A Delsarte–Yudin test of the axes through a cyclic code of length 9 and dimension 4 over GF(3) as a ground state of exp(−r²) on ℝP¹⁷

N = 81 undirected axes in ℝ¹⁸ act as classical particles. Two at an angle θ have the distance r = sin θ. The energy E sums exp(−r²) over all 3240 pairs, and E₀ is its minimum. The candidate is the axes through the sequences of length 9 over GF(3) that obey the linear recurrence with characteristic polynomial z⁴ + 2z³ + 2z + 1, with each symbol replaced by a vertex of an equilateral triangle centred at 0 and the whole vector normalized.

Bounds are rounded outwards (lower ones down, upper ones up). Unlike other decimals, differences from a bound (also as percentages) use its printed value.

Words that differ in w places have the inner product 1 − (1/6)w. The code is linear, and listing it gives each word's partners as 6 at w = 3, 66 at w = 6, 8 at w = 9. For axes these inner products are squared.

With t = cos²θ, a pair has f(t) = exp(t − 1). The zonal polynomials of ℝP¹⁷ are P₁ = (18t − 1)/17, P₂ = (440t² − 120t + 3)/323, P₃ = (4576t³ − 2640t² + 330t − 5)/2261, … Decimals are calculated from unrounded values, and then rounded.
t | partners n | f | P₁ | P₂ | P₃
0 | 66 | 0.3678794 | −1/17 | 3/323 | −5/2261
1/4 | 14 | 0.4723666 | 7/34 | 1/646 | −16/2261
So E/N = ½ Σ n f = 15.44659. The candidate's structure factors S_k = 1 + Σ n P_k are S₁ = 0, S₂ = 528/323, S₃ = 1707/2261, so it's a 1-design. Any configuration's S_k are sums of squares, and for h = Σ c_k P_k,
2E/N = 81c₀ − h(1) + Σ n (f − h) + Σ_(k≥1) c_k S_k.
A bound needs h ≤ f and c₁, c₂, … ≥ 0.

Interpolating f at its own 0, 1/4, 1/4 gives Newton coefficients 0.3678794, 0.4179484, 0.2176724, and h = 0.3898895 + 0.3994013 P₁ + 0.1597913 P₂. It proves E₀/N ≥ 15.3159, and misses the candidate by (c₂S₂)/2 ≈ 0.131.

With S₁ = 0 the 80 partners have the mean t = 7/160, so Jensen's inequality suggests a tangent nearby. At t = 1/20, f = 0.386741 and f′ = 0.386741, so the tangent is h = 0.3888896 + 0.3652554 P₁. The slack f − h = (t − 1/20)² f⁽²⁾(ξ)/2 is nonnegative, like every derivative of f. Hence E₀/N ≥ (81c₀ − h(1))/2 ≈ (81 × 0.3888896 − 0.754145)/2, and
15.3729 ≤ E₀/N ≤ 15.4466.

These bounds differ by 0.0737, which is 48% of the 0.152 saved over random positions. Of the slack, 21.3% comes from t = 0 and 78.7% from t = 1/4. The candidate is not a ground state: numerical descent reaches a verified E/N ≤ 15.3764, which is below the candidate's E/N by 0.0702, or 95% of the gap. So 15.3729 ≤ E₀/N ≤ 15.3764.